Two electrons in an oblate quantum dot

Two electrons in a trap with frequencies 1, 1 and 1.5 have the relative Hamiltonian H = p² + ¼[x² + y² + 2.25z²] + λ/r on ℝ³, in oscillator units, with λ = 6. E₁ ≤ E₂ ≤ … are its singlet levels that are odd in z, with angular momentum 1 about that axis.

Bounds, including ρ, are rounded outwards (lower ones down, upper ones up). Gaps come from the printed numbers.

At λ = 0, the levels 1.5(i + ½) + (j + 1), with i odd and j = 1, 3, …, begin with 4.25 at (1, 1), 6.25 at (1, 3), 7.25 at (3, 1), 8.25 at (1, 5), 9.25 at (3, 3) and 10.25 at (1, 7). The tangent 6/r ≥ 9/2.84 − 3r²/2.84³ takes 0.5239 off each squared trap frequency, leaving modes 1.3138 and 0.6900. So E₁ ≥ 6.519 from 3.1690 + 1.5 × 1.3138 + 2 × 0.6900 and E₂ ≥ 7.899 from 3.1690 + 1.5 × 1.3138 + 4 × 0.6900.

Trial functions are rᵏ Y(l, m = 1) exp(−0.3r²), with θ the angle from the z axis and |l| ≤ k ≤ D. H sends rᵏ to [l(l + 1) − k(k + 1)]rᵏ⁻² + λrᵏ⁻¹ + (1.2k + 1.8)rᵏ + (−0.11 + 0.3125 cos²θ)rᵏ⁺², and between l = 2, 4 and 6, cos²θ has diagonal 3/7, 37/77, 27/55 and couplings √(8/147) and √(280/4719).

Levels rise with λ, and if Eₙ₊₁ ≥ ρ, a state with mean η < ρ and variance σ² proves Eₙ ≥ η − σ²/(ρ − η). So start from E₆ ≥ 10.25, and raise λ while the Ritz value of E₅ (D = 28) stays under that.
λ | Ritz values just below η | η − σ²/(ρ − η) | from here on
2.8 | 5.48, 7.31, 8.32, 9.21 | 10.1817 − (3.1×10⁻¹⁶)/(10.25 − 10.1817) | E₅ ≥ 10.181
5.6 | 6.61, 8.32, 9.33 | 10.1345 − (7.2×10⁻¹⁶)/(10.181 − 10.1345) | E₄ ≥ 10.134

At λ = 6, take ρ = 10.134. On the lowest three Ritz vectors, each negative eigenvalue μ of H − ρ against (H − ρ)² gives one of Lehmann's lower bounds ρ + 1/μ, from E₃ down. E₁'s gap is relative to its Coulomb shift 2.51.
D | functions | E₃ | E₂ | E₁ | σ² for E₁ | gap | time
4 | 4 | [8.58, 9.69] | [8.13, 8.89] | [6.748, 6.791] | 0.096 | 1.7% | 7 ms
6 | 9 | [9.35, 9.50] | [8.39, 8.51] | [6.7627, 6.7650] | 0.0071 | 0.092% | 10 ms
8 | 16 | [9.458, 9.471] | [8.450, 8.461] | [6.763683, 6.763778] | 0.00031 | 0.0038% | 10 ms
12 | 36 | [9.469624, 9.469655] | [8.457710, 8.457734] | [6.763737810, 6.763737889] | 2.6×10⁻⁷ | 3.1×10⁻⁶% | 20 ms
For E₁ alone, ρ = 7.899 would have served too. E₁'s trial state has weights 0.9132, 0.0831, 0.0035, 0.0001 in l = 2, 4, 6, 8, and under 0.0001 in each other l.